A one-dimensional complex A₄B₂ with contact forces

The real line holds four bosons A of mass 1 and charge −1 and two bosons B of mass 9 and charge 2. H = Σpᵢ²/2mᵢ + Σgᵢⱼδ(xᵢ − xⱼ) over 15 pairs (ħ = 1), with the charges' products g(AA) = 1, g(AB) = −2 and g(BB) = 4. Is A₄B₂ stable, and where is the bottom E of its spectrum?

Decimal bounds are rounded outwards (lower ones down, upper ones up). Percentages come from the printed bounds.

A pair of reduced mass μ has the cusp exp(−κ|x|), with κ = −μg: κ(AA) = −1 × 1/2 = −1/2, κ(AB) = 2 × 9/10 = 9/5 and κ(BB) = −4 × 9/2 = −18. So AB is bound at −½ × 9/5 × 2 = −9/5.

Hall–Post: the internal kinetic energy is the sum of the pairs' relative ones with weights (mᵢ + mⱼ)/22, and each weight divides that pair's energy. Dropping the AA and BB repulsion leaves E ≥ −8 × (9/5)/(5/11) = −792/25 = −31.6800.

Barta: E is at least the least Hψ/ψ of any positive ψ. The product ψ of the 15 cusps cancels every δ, and decays in each gap at the rate a = Σκ of the pairs spanning it. With vᵢ = −∂ᵢ ln ψ/mᵢ, the nine orderings up to reflection have
ordering | a | v | Hψ/ψ = −Σ½mv²
AAAABB | 21/10, 26/5, 93/10, 72/5, −54/5 | −21/10, −31/10, −41/10, −51/10, 14/5, −6/5 | −3509/50
AAABAB | 21/10, 26/5, 93/10, −123/10, −54/5 | −21/10, −31/10, −41/10, 12/5, −3/2, −6/5 | −2447/50
AAABBA | 21/10, 26/5, 93/10, −123/10, 21/10 | −21/10, −31/10, −41/10, 12/5, −8/5, 21/10 | −2753/50
AABAAB | 21/10, 26/5, −64/5, −123/10, −54/5 | −21/10, −31/10, 2, −1/2, −3/2, −6/5 | −1637/50
AABABA | 21/10, 26/5, −64/5, −123/10, 21/10 | −21/10, −31/10, 2, −1/2, −8/5, 21/10 | −1943/50
AABBAA | 21/10, 26/5, −64/5, 26/5, 21/10 | −21/10, −31/10, 2, −2, 31/10, 21/10 | −2501/50
ABAAAB | 21/10, −123/10, −64/5, −123/10, −54/5 | −21/10, 8/5, 1/2, −1/2, −3/2, −6/5 | −1079/50
ABAABA | 21/10, −123/10, −64/5, −123/10, 21/10 | −21/10, 8/5, 1/2, −1/2, −8/5, 21/10 | −277/10
BAAAAB | −54/5, −123/10, −64/5, −123/10, −54/5 | 6/5, 3/2, 1/2, −1/2, −3/2, −6/5 | −773/50
The least value, in AAAABB, proves E ≥ −3509/50 = −70.1800. The rate between A₂B and A₂B is −64/5, so ψ is not normalizable and is no trial state.

The v need not be a gradient. Squaring ∂ᵢ + mᵢvᵢ proves E ≥ −max Σ½mv² whenever the separation speeds of two neighbours, before and after their exchange, add up to at least −2g: −2 for AA, 4 for AB and −8 for BB. The optimum rounds to this, with v reversed and negated in mirror images.
ordering | v | Σ½mv²
AAAABB | −0.4, −1.4, −2.4, −3.4, 0.84, 0 | 12.8952
AAABAB | −1.29, −2.29, −3.29, −0.13, −0.37, 0.93 | 12.9027
AAABBA | −1.08, −2.08, −3.08, 0.69, −0.27, 2.43 | 12.91255
AABAAB | −1.8, −2.8, −0.56, 0.28, −0.72, 1.12 | 12.8944
AABABA | −2.04, −3.04, −0.36, −0.13, 0.62, 2.78 | 12.88725
AABBAA | −1.75, −2.75, 0.5, −0.5, 2.75, 1.75 | 12.875
ABAAAB | −2.29, −0.86, 0.9, −0.1, −1.1, 1.15 | 12.9165
ABAABA | −2.57, −0.82, 0.5, −0.5, 0.82, 2.57 | 12.9065
BAAAAB | −1.07, 1.5, 0.5, −0.5, −1.5, 1.07 | 12.8041
In AAABBA, for instance, AA has 2 × (−1) = −2, AB has 3.77 + 0.23 = 4 with AABABA, BB has 2 × (−0.96) = −1.92 and BA has 2.7 + 1.3 = 4 with AAABAB. Hence E ≥ −12.9165.

For an upper bound, let the rate in a gap depend freely on the two groups that it separates: a = 1.9 for A–A₃B₂, 4.5 for B–A₄B, 4.6 for A₂–A₂B₂, 3 for AB–A₃B, 12.6 for B₂–A₄, 8.2 for A₃–AB₂ and 2.5 for A₂B–A₂B.
ordering | probability, rounded to sum to 1 | v | Σ½mv² | contacts Σga
AAAABB | 0.0082 | −1.9, −2.7, −3.6, −4.4, 0.9, 0.5 | 26.38 | 1.9 + 4.6 + 8.2 − 25.2 + 18 = 7.5
AAABAB | 0.0342 | −1.9, −2.7, −3.6, 26/45, −1.5, 0.5 | 15.68 | 1.9 + 4.6 − 16.4 − 6 − 9 = −24.9
AAABBA | 0.0810 | −1.9, −2.7, −3.6, 26/45, 11/90, 1.9 | 15.30 | 1.9 + 4.6 − 16.4 + 12 − 3.8 = −1.7
AABAAB | 0.1122 | −1.9, −2.7, 7/30, −0.5, −1.5, 0.5 | 8.070 | 1.9 − 9.2 − 5 + 3 − 9 = −18.3
AABABA | 0.2657 | −1.9, −2.7, 7/30, −0.5, 11/90, 1.9 | 7.692 | 1.9 − 9.2 − 5 − 6 − 3.8 = −22.1
AABBAA | 0.0867 | −1.9, −2.7, 7/30, −7/30, 2.7, 1.9 | 11.39 | 1.9 − 9.2 + 10 − 9.2 + 1.9 = −4.6
ABAAAB | 0.1720 | −1.9, −11/90, 0.5, −0.5, −1.5, 0.5 | 4.372 | −3.8 − 6 + 2.5 + 3 − 9 = −13.3
ABAABA | 0.2037 | −1.9, −11/90, 0.5, −0.5, 11/90, 1.9 | 3.994 | −3.8 − 6 + 2.5 − 6 − 3.8 = −17.1
BAAAAB | 0.0363 | −0.5, 1.5, 0.5, −0.5, −1.5, 0.5 | 4.750 | −9 + 3 + 2.5 + 3 − 9 = −9.5
The unrounded entries give E ≤ −7.7033, and sums of 3, 8 and 24 such functions, which lack in–out correlation between identical particles, give −8.6205, −8.9930 and −9.1302 (1.4 s).

Against E ≤ −9.1302, relative gaps are 247% for Hall–Post, 669% for Barta and 41% for the unrounded v, whose bound is −12.8959 (40 ms). Dropping the AA repulsion lowers that to −19.824. Dropping the BB repulsion lowers that to −14.251.

The same bound on the fragments gives thresholds of at least −11.0776 for A + A₃B₂, at least −8.4448 for A₂ + A₂B₂, at least −5.7918 for A₂B + A₂B, at least −5.3313 for AB + A₃B, at least −4.8090 for A₃ + AB₂, at least −3.9165 for B + A₄B and 0 for B₂ + A₄. The upper bound is not below the value for A + A₃B₂, so stability is left open.